Ground state of 27 particles with the image-screened repulsion 1/r − 1/√(r² + 1) in a 2D harmonic trap

27 identical classical particles move in 2 dimensions, each with the energy U = ρ²/2 at distance ρ from the centre. Each of the 351 pairs adds v = 1/r − 1/√(r² + 1), with r the straight-line distance. Enclose the lowest energy E₀ over all configurations.

Bounds are rounded outwards (lower ones down, upper ones up). Gaps come from the printed bounds.

The tangent in r² at r = 1.99 gives v ≥ 0.12551 − 0.018185r² (rounded outwards). As Σ_pairs r² ≤ 27 Σρ², each particle is left with U − 0.490995ρ² ≥ 0, and E₀ ≥ 44.0. A regular 27-gon at ρ = 1.95 has the distances 0.453, 0.899, 1.334, 1.75, 2.143, 2.507, 2.837, 3.128, 3.377, 3.581, 3.736, 3.841, 3.893. Unrounded, they give v = 1.298, 0.3683, 0.1499, 0.07525, 0.04377, 0.02839, 0.02005, 0.01518, 0.01218, 0.01029, 0.009101, 0.008400, 0.008075, with U = 1.90125, so E₀ ≤ 106.6.

The best of 600 numerical descents (one mirror line), with its particles grouped by ρ, and with distances and energies from the unrounded positions:
particles | ρ | azimuths φ (°) | nearest r | ΣU | Σv within
4 | 0.54 to 0.56 | 26 115 206 297 | 0.777 | 0.605 | 2.459
9 | 1.21 to 1.37 | 26 66 105 147 185 227 265 306 345 | 0.81 to 0.87 | 7.457 | 4.829
14 | 2.08 to 2.24 | 0 26 52 77 103 129 155 180 206 232 257 283 309 334 | 0.88 to 0.96 | 31.972 | 6.193
Pairs between rows add 7.417 (1 with 2), 2.790 (1 with 3), 10.987 (2 with 3). The total, verified and rounded up, gives E₀ ≤ 74.709.

Let K(x, x′) = Σ_m K_m(ρ, ρ′) cos m(φ − φ′). If each K_m is a positive semidefinite form in a few functions of ρ, then Σ_ij K, with i = j included, is a sum of squares. Subtracting it and sharing the one-body terms among the pairs gives E₀ ≥ 351 min [v − 2K(x, x′) + W(x) + W(x′)] with W = [U − K(x, x)]/26. With functions adapted to the trial configuration above, a semidefinite program picks K at sampled positions, and the minimum is then bounded rigorously on small cells, and far out by the growth of U. Its dual, the relaxed optimum, is a pair distribution that no configuration need have. The table gives its (uncertified) particle count and mean ρ in zones cut midway between the rows above. Gaps are relative to 27a|v′(a)| = 22.0, with a = 0.877 the median nearest distance.
functions for m = 0, 1, … | relaxed optimum | lower bound | gap | seconds
4 2 2 1 1 | 3.99 at 0.49, 15.73 at 1.43, 7.28 at 2.07 | 62.6 | 55% | 4.1
5 3 3 2 2 1 1 1 | 5.06 at 0.67, 6.31 at 1.22, 15.63 at 1.97 | 69.55 | 23% | 4.5
6 5 4 4 3 3 2 2 2 1 1 1 | 3.28 at 0.51, 9.43 at 1.21, 14.29 at 2.1 | 73.61 | 5.0% | 6.8
8 7 6 6 5 5 5 4 4 3 3 2 2 2 1 1 1 | 4.27 at 0.58, 9.42 at 1.32, 13.31 at 2.16 | 74.533 | 0.80% | 11
11 9 9 8 8 7 7 6 6 6 5 5 4 4 4 3 3 2 2 2 2 1 1 1 | 3.99 at 0.55, 9.55 at 1.31, 13.46 at 2.15 | 74.586 | 0.56% | 29

A harmonic costs nothing on a thin ring where its own sum vanishes. On the trial's largest row, the unrounded angles give Σ_ij cos m(φ − φ′) = 0.0004, 1×10⁻⁵, 6×10⁻⁶, 0.003, 0.01, 4×10⁻⁵, 3×10⁻⁷, 0.0001, 0.03, 0.02, 0.0001, 0.0006, 0.07, 195.6 for m = 1 to 14. Of the best kernel's gap of 0.123 (with shares from unrounded values), 17% is the trial's Σ_ij K, led by m = 0 (8%). Passing from sampled positions to whole cells loses 56%, and the rest is pairs above the minimum.

The number n of particles with ρ < 1.75 is 13 in the trial and 13.54 in the best kernel's relaxed optimum. Once n is fixed, pairs with two, one or no particles there can have separate minima. For n = 13 a new kernel gives 78 × 0.210722 + 182 × 0.2127 + 91 × 0.213941 ≥ 74.616. One more kernel is made for n = 0 to 12 together and one for n = 14 to 27 together (97 s in all), and each n takes the best bound from any kernel, the earlier ones included:
n | E, at least
0 to 10 | 74.825
11 | 74.752
12 | 74.678
13 | 74.616
14 | 74.611
15 | 74.637
16 | 74.664
17 | 74.690
18 to 27 | 74.717
Bounds above 74.709 rule out all but n = 12 to 17 for a ground state. In all, 74.611 ≤ E₀ ≤ 74.709, a gap of 0.45% against the tangent's 140%.